Frustrated array of π junctions on the breathing pyrochlore lattice: moment bootstrap

On the infinite breathing pyrochlore lattice (up and down tetrahedra share corners), each site has a phase θ and an integer charge n = −i∂/∂θ. A site has 3 up bonds and 3 down bonds. With θ_ij = θ_i − θ_j,
H = ½ Σ n_i² + 0.2 Σ_up cos θ_ij + 0.4 Σ_down cos θ_ij.
Bound the ground-state energy per site, e.

Bounds and proved ranges are rounded outwards (lower ends down, upper ends up). Gaps come from the rounded bounds.

A first lower bound is an uncertainty relation. Let C + iS = −0.2 Σ_up exp i(θ − θ_j) − 0.4 Σ_down exp i(θ − θ_j) around a site, so that C² + S² ≤ 3.24. For A = n − i(1/2)S, A†A ≥ 0 reads n² ≥ ½C − ¼S². A site's energy is at least ½n² − ½C ≥ (1/8)C² − ¼C − 0.405, so e ≥ −0.53.

Trial states give the upper bounds −0.0048 from a mean-field product with |⟨exp iθ⟩| = 0.42; −0.0648 from a product of clusters of 4 sites.

The bootstrap works with the moments of a large periodic lattice's ground state, which stays a ground state when averaged over the space group, complex conjugation, the global phase and (θ, n) → (−θ, −n). Let 1 be a neighbour of site 0 across an up bond and 2 be a neighbour across a down bond, with a prime for another such neighbour, and average over the choices. Products are Weyl-ordered. Then
e = ½⟨n²⟩ + 0.3⟨cos(θ₀ − θ₁)⟩ + 0.6⟨cos(θ₀ − θ₂)⟩.
Minimizing this under constraints that the ground state obeys gives a lower bound. For any operators O, the matrix ⟨O†O′⟩ is positive (positivity), and ⟨[H, O]⟩ = 0 (stationarity). As no O can lower the energy, the matrix G(O, O′) = ½⟨O†[H, O′] + O′†[H, O]⟩ is positive too (stability). For example,
⟨[H, n₀ exp i(θ₀ − θ₁)]⟩ = 0.1 + 0.2⟨cos(θ₁ − θ₁′)⟩ + 0.6⟨cos(θ₁ − θ₂)⟩ − ⟨n₀n₁ cos(θ₀ − θ₁)⟩ + ⟨n₀² cos(θ₀ − θ₁)⟩ − 0.1⟨cos(2θ₀ − 2θ₁)⟩ − 0.2⟨cos(2θ₀ − θ₁ − θ₁′)⟩ − 0.6⟨cos(2θ₀ − θ₁ − θ₂)⟩ = 0
⟨[H, n₀ exp i(θ₀ − θ₂)]⟩ = 0.2 + 0.3⟨cos(θ₁ − θ₂)⟩ + 0.4⟨cos(θ₂ − θ₂′)⟩ − ⟨n₀n₂ cos(θ₀ − θ₂)⟩ + ⟨n₀² cos(θ₀ − θ₂)⟩ − 0.2⟨cos(2θ₀ − 2θ₂)⟩ − 0.3⟨cos(2θ₀ − θ₁ − θ₂)⟩ − 0.4⟨cos(2θ₀ − θ₂ − θ₂′)⟩ = 0
G(n, n) = −0.3⟨cos(θ₀ − θ₁)⟩ − 0.6⟨cos(θ₀ − θ₂)⟩
G(exp(iθ), exp(iθ)) = 1/2
G(n exp(iθ), n exp(iθ)) = 1/8 + (3/2)⟨n²⟩ − 0.3⟨cos(θ₀ − θ₁)⟩ − 0.6⟨cos(θ₀ − θ₂)⟩
G(exp(iθ), n exp(iθ)) = 1/4 + ⟨n²⟩

The first rung is positivity for the operators 1, n₀, and n_j and exp ±iθ_0j for the 6 neighbours j of site 0. Later rungs add stationarity and stability, which grow with the moments in use, and these groups of operators (not counting any that the first rung has):
phases (25 operators): exp iθ within two steps
far (66 operators): n and exp iθ_ij on bonds with an end within one step
two-step (66 operators): exp iθ_ik for two-step paths ijk that contain site 0
doubles (12 operators): exp 2iθ_ij on bonds at site 0
kicks (38 operators): exp iθ_i times 1, n_i, n_j or exp iθ_ij on the same bonds
currents (24 operators): n_i exp ±iθ_ij there
Each dual certificate is checked in interval arithmetic. Its residual is controlled by a priori bounds from ⟨n²⟩ ≤ 1.9, which holds because e is at most the energy of n = 0.

Each row keeps the earlier constraints. Where there was a choice, the first column shows the gap that each candidate would leave, and the best was taken. Gaps to −0.0648 are relative to the best trial state's gain over the state n = 0, which is 0.0648.
gap if added | added | moments | largest matrix | e ≥ | gap | seconds (other candidates excluded)
– | first rung | 15 | 20 | −0.1481 | 129% | 0.02
phases 129%, far 123%, two-step 97%, doubles 129%, kicks 66%, currents 67%, stationarity 129%, stability 129% | kicks | 53 | 38 | −0.1073 | 66% | 0.03
phases 65%, far 66%, two-step 66%, doubles 66%, currents 66%, stationarity 65%, stability 65% | stationarity | 53 | 38 | −0.1066 | 65% | 0.04
phases 65%, far 64%, two-step 65%, doubles 65%, currents 62%, stability 63% | currents | 71 | 44 | −0.1047 | 62% | 0.06
phases 62%, far 60%, two-step 58%, doubles 60%, stability 57% | stability | 246 | 44 | −0.1020 | 57% | 0.4
phases 56%, far 56%, two-step 53%, doubles 55% | two-step | 601 | 110 | −0.0994 | 53% | 1
phases 53%, far 53%, doubles 52% | doubles | 703 | 122 | −0.0982 | 52% | 2
phases 51%, far 51% | phases | 864 | 122 | −0.0981 | 51% | 3
– | far | 1292 | 176 | −0.0980 | 51% | 7
The last rung has 135 stationarity equations. Its gap is 60% without currents, 56% without stability, 53% without stationarity, 53% without doubles, 52% without two-step and still 51% without any one of phases, kicks or far.

Some optimal moments of the first and last rungs follow. They are uncertified, and quantities at an optimum use their unrounded values. Extremizing a moment on the last rung, with the energy held below the best trial state's, proves a range for it. A dash marks a first-rung moment that isn't in e, or a range that wasn't calculated.
moment | first rung | last rung | proved range
⟨n²⟩ | 0.10 | 0.13 | 0.06 to 0.25
⟨cos(θ₀ − θ₁)⟩ | −0.22 | −0.16 | −0.20 to −0.03
⟨cos(θ₀ − θ₂)⟩ | −0.223 | −0.190 | −0.213 to −0.119
⟨n₀n₁⟩ | – | −0.014 | –
⟨cos(2θ₀ − 2θ₁)⟩ | – | 0.048 | –
At the last optimum, G(exp(iθ), n exp(iθ))² ≤ G(exp(iθ), exp(iθ)) G(n exp(iθ), n exp(iθ)) reads 0.378² ≤ 0.500 × 0.478. In all, −0.0980 ≤ e ≤ −0.0648. Fitted to the last rung's moments, the operator A ≈ n₀ + 0.18i Σ_up sin θ_0j + 0.28i Σ_down sin θ_0j − 0.0043i Σ_up sin 2θ_0j − 0.008i Σ_down sin 2θ_0j has ⟨A†A⟩ = 0.0011 before rounding, against 0.13 for its first term alone, so its square is a nearly tight constraint.

With kicks, stationarity, currents, stability and two-step added, at other Josephson couplings:
factor | e ≥ | trial state's e | ⟨n²⟩
1/4 | −0.0083 | −0.0062 | 0.011 to 0.027
1/2 | −0.0301 | −0.0210 | 0.029 to 0.095
2 | −0.286 | −0.187 | 0.11 to 0.51
4 | −0.73 | −0.57 | 0.26 to 0.75